A ground-state mean from energy bounds: a multi-spin Ising model in a transverse field on an open chain of six sites

Each site has a spin ½ with Pauli matrices X, Y, Z, and a string is a product of these. Enclose ⟨O⟩ in any ground state, for
  (a) H = −Z₃Z₄Z₅ − Z₁Z₂Z₃ − Z₂Z₃Z₄ − Z₄Z₅Z₆ − X₁ − X₂ − 5X₃ − 5X₄ − X₅ − X₆
    O = X₁ + X₂ + X₃ + X₄ + X₅ + X₆
  (b) H = −2Z₃Z₄Z₅ − Z₁Z₂Z₃ − 2Z₂Z₃Z₄ − Z₄Z₅Z₆ − 4X₁ − 2X₂ − X₃ − X₄ − 2X₅ − 4X₆
    O = Z₃Z₄Z₅
  (c) H = Z₃Z₄Z₅ + 4Z₁Z₂Z₃ + Z₂Z₃Z₄ + 4Z₄Z₅Z₆ − 5X₁ − X₂ − 5X₃ − 5X₄ − X₅ − 5X₆
    O = X₁ + X₂ + X₃ + X₄ + X₅ + X₆

Bounds are rounded outwards (lower ones down, upper ones up). Percentages come from the rounded numbers as printed.

(a) For an upper bound, take the state with X₁ = X₂ = X₃ = X₄ = X₅ = X₆ = 1. Only products of the fixed strings have nonzero means, so ⟨Z₃Z₄Z₅⟩ = ⟨Z₁Z₂Z₃⟩ = ⟨Z₂Z₃Z₄⟩ = ⟨Z₄Z₅Z₆⟩ = 0. This gives ⟨H⟩ = −1 − 1 − 5 − 5 − 1 − 1 = −14.

If K = H + λO has ⟨K⟩ ≥ L in every state, then in a ground state λ⟨O⟩ is at least L minus the trial energy.

For λ = 1, K = −Z₃Z₄Z₅ − Z₁Z₂Z₃ − Z₂Z₃Z₄ − Z₄Z₅Z₆ − 4X₃ − 4X₄. On any set of mutually anticommuting strings P, Σ⟨P⟩² ≤ 1, because the operator Σ⟨P⟩P has the mean Σ⟨P⟩² and squares to that same number. These inequalities can be added with weights. The weighted sets
  1 × {Z₁Z₂Z₃, X₃}
  1 × {Z₂Z₃Z₄, X₃}
  1 × {Z₃Z₄Z₅, X₄}
  1 × {Z₄Z₅Z₆, X₄}
add up to ⟨Z₃Z₄Z₅⟩² + ⟨Z₁Z₂Z₃⟩² + ⟨Z₂Z₃Z₄⟩² + ⟨Z₄Z₅Z₆⟩² + 2⟨X₃⟩² + 2⟨X₄⟩² ≤ 4. By Cauchy–Schwarz, with each squared coupling divided by its coefficient in that sum,
  ⟨K⟩² ≤ 4·(1 + 1 + 1 + 1 + 16/2 + 16/2) = 80,
so ⟨O⟩ ≥ (−√80 + 14) ≥ 5.055.

From above we keep the trivial ⟨O⟩ ≤ 6.

Hence 5.055 ≤ ⟨O⟩ ≤ 6.000, which is 7.9% of [−6, 6]. Numerically (uncertified) ⟨O⟩ ≈ 5.908.

(b) For an upper bound, start from the state with X₁ = X₂ = X₃ = X₄ = X₅ = X₆ = 1. With c = cos θ and s = sin θ, U = exp(iθG/2) has U†PU = cP + i·sPG if P anticommutes with G. Apply U in turn for
  G = Z₃Z₄Y₅, c₁ = 15/17, s₁ = 8/17
  G = Y₂Z₃Z₄, c₂ = 15/17, s₂ = 8/17
Only products of the fixed strings have nonzero means in the starting state, so ⟨Z₃Z₄Z₅⟩ = s₁ = 8/17, ⟨Z₁Z₂Z₃⟩ = ⟨Z₄Z₅Z₆⟩ = 0, ⟨Z₂Z₃Z₄⟩ = s₂ = 8/17, ⟨X₁⟩ = ⟨X₆⟩ = 1, ⟨X₂⟩ = c₂ = 15/17, ⟨X₃⟩ = ⟨X₄⟩ = c₁c₂ = 225/289, ⟨X₅⟩ = c₁ = 15/17. This gives ⟨H⟩ = −2·(8/17) − 2·(8/17) − 4 − 2·(15/17) − 225/289 − 225/289 − 2·(15/17) − 4 = −4326/289 ≤ −14.9688.

For λ = 2, K = −Z₁Z₂Z₃ − 2Z₂Z₃Z₄ − Z₄Z₅Z₆ − 4X₁ − 2X₂ − X₃ − X₄ − 2X₅ − 4X₆. The weighted sets
  4 × {Z₁Z₂Z₃, X₁}
  2 × {Z₂Z₃Z₄, X₂}
  1 × {Z₂Z₃Z₄, X₃}
  1 × {Z₂Z₃Z₄, X₄}
  2 × {Z₄Z₅Z₆, X₅}
  4 × {Z₄Z₅Z₆, X₆}
add up to 4⟨Z₁Z₂Z₃⟩² + 4⟨Z₂Z₃Z₄⟩² + 6⟨Z₄Z₅Z₆⟩² + 4⟨X₁⟩² + 2⟨X₂⟩² + ⟨X₃⟩² + ⟨X₄⟩² + 2⟨X₅⟩² + 4⟨X₆⟩² ≤ 14. By Cauchy–Schwarz,
  ⟨K⟩² ≤ 14·(1/4 + 4/4 + 1/6 + 16/4 + 4/2 + 1 + 1 + 4/2 + 16/4) = 1295/6,
so ⟨O⟩ ≥ (−√(1295/6) + 14.9688)/2 ≥ 0.138.

For λ = −4, K = −6Z₃Z₄Z₅ − Z₁Z₂Z₃ − 2Z₂Z₃Z₄ − Z₄Z₅Z₆ − 4X₁ − 2X₂ − X₃ − X₄ − 2X₅ − 4X₆. The weighted sets
  7 × {Z₁Z₂Z₃, X₁}
  5 × {Z₂Z₃Z₄, X₂}
  3 × {Z₃Z₄Z₅, X₃}
  3 × {Z₃Z₄Z₅, X₄}
  6 × {Z₃Z₄Z₅, X₅}
  7 × {Z₄Z₅Z₆, X₆}
add up to 12⟨Z₃Z₄Z₅⟩² + 7⟨Z₁Z₂Z₃⟩² + 5⟨Z₂Z₃Z₄⟩² + 7⟨Z₄Z₅Z₆⟩² + 7⟨X₁⟩² + 5⟨X₂⟩² + 3⟨X₃⟩² + 3⟨X₄⟩² + 6⟨X₅⟩² + 7⟨X₆⟩² ≤ 31. By Cauchy–Schwarz,
  ⟨K⟩² ≤ 31·(36/12 + 1/7 + 4/5 + 1/7 + 16/7 + 4/5 + 1/3 + 1/3 + 4/6 + 16/7) = 35123/105,
so ⟨O⟩ ≤ (√(35123/105) − 14.9688)/4 ≤ 0.831.

Hence 0.138 ≤ ⟨O⟩ ≤ 0.831, which is 35% of [−1, 1]. Numerically ⟨O⟩ ≈ 0.492.

(c) For an upper bound, take these blocks side by side (unnormalized, with Z = 1 on ↑):
  2|↑↑↑⟩ + 3|↑↑↓⟩ + 3|↑↓↑⟩ + 2|↑↓↓⟩ + 3|↓↑↑⟩ + 2|↓↑↓⟩ + 2|↓↓↑⟩ + 3|↓↓↓⟩ on sites 1, 2 and 3, with ⟨X₁⟩ = ⟨X₂⟩ = ⟨X₃⟩ = 12/13, ⟨Z₃⟩ = ⟨Z₂Z₃⟩ = 0, ⟨Z₁Z₂Z₃⟩ = −5/13
  2|↑↑↑⟩ + 3|↑↑↓⟩ + 3|↑↓↑⟩ + 2|↑↓↓⟩ + 3|↓↑↑⟩ + 2|↓↑↓⟩ + 2|↓↓↑⟩ + 3|↓↓↓⟩ on sites 4, 5 and 6, with ⟨X₄⟩ = ⟨X₅⟩ = ⟨X₆⟩ = 12/13, ⟨Z₄⟩ = ⟨Z₄Z₅⟩ = 0, ⟨Z₄Z₅Z₆⟩ = −5/13
A term's mean is the product of its parts' means in the blocks. This gives ⟨H⟩ = 4·(−5/13) + 4·(−5/13) − 5·(12/13) − 12/13 − 5·(12/13) − 5·(12/13) − 12/13 − 5·(12/13) = −304/13 ≤ −23.3846.

For λ = 1, K = Z₃Z₄Z₅ + 4Z₁Z₂Z₃ + Z₂Z₃Z₄ + 4Z₄Z₅Z₆ − 4X₁ − 4X₃ − 4X₄ − 4X₆. The weighted sets
  5 × {Z₁Z₂Z₃, X₁}
  3 × {Z₁Z₂Z₃, X₃}
  2 × {Z₂Z₃Z₄, X₃}
  2 × {Z₃Z₄Z₅, X₄}
  3 × {Z₄Z₅Z₆, X₄}
  5 × {Z₄Z₅Z₆, X₆}
add up to 2⟨Z₃Z₄Z₅⟩² + 8⟨Z₁Z₂Z₃⟩² + 2⟨Z₂Z₃Z₄⟩² + 8⟨Z₄Z₅Z₆⟩² + 5⟨X₁⟩² + 5⟨X₃⟩² + 5⟨X₄⟩² + 5⟨X₆⟩² ≤ 20. By Cauchy–Schwarz,
  ⟨K⟩² ≤ 20·(1/2 + 16/8 + 1/2 + 16/8 + 16/5 + 16/5 + 16/5 + 16/5) = 356,
so ⟨O⟩ ≥ (−√356 + 23.3846) ≥ 4.516.

For λ = −4, K = Z₃Z₄Z₅ + 4Z₁Z₂Z₃ + Z₂Z₃Z₄ + 4Z₄Z₅Z₆ − 9X₁ − 5X₂ − 9X₃ − 9X₄ − 5X₅ − 9X₆. The weighted sets
  2 × {Z₁Z₂Z₃, X₁}
  2 × {Z₁Z₂Z₃, X₃}
  1 × {Z₂Z₃Z₄, X₂}
  1 × {Z₃Z₄Z₅, X₄}
  1 × {Z₄Z₅Z₆, X₄}
  1 × {Z₄Z₅Z₆, X₅}
  2 × {Z₄Z₅Z₆, X₆}
add up to ⟨Z₃Z₄Z₅⟩² + 4⟨Z₁Z₂Z₃⟩² + ⟨Z₂Z₃Z₄⟩² + 4⟨Z₄Z₅Z₆⟩² + 2⟨X₁⟩² + ⟨X₂⟩² + 2⟨X₃⟩² + 2⟨X₄⟩² + ⟨X₅⟩² + 2⟨X₆⟩² ≤ 10. By Cauchy–Schwarz,
  ⟨K⟩² ≤ 10·(1 + 16/4 + 1 + 16/4 + 81/2 + 25 + 81/2 + 81/2 + 25 + 81/2) = 2220,
so ⟨O⟩ ≤ (√2220 − 23.3846)/4 ≤ 5.934.

Hence 4.516 ≤ ⟨O⟩ ≤ 5.934, which is 12% of [−6, 6]. Numerically ⟨O⟩ ≈ 5.600.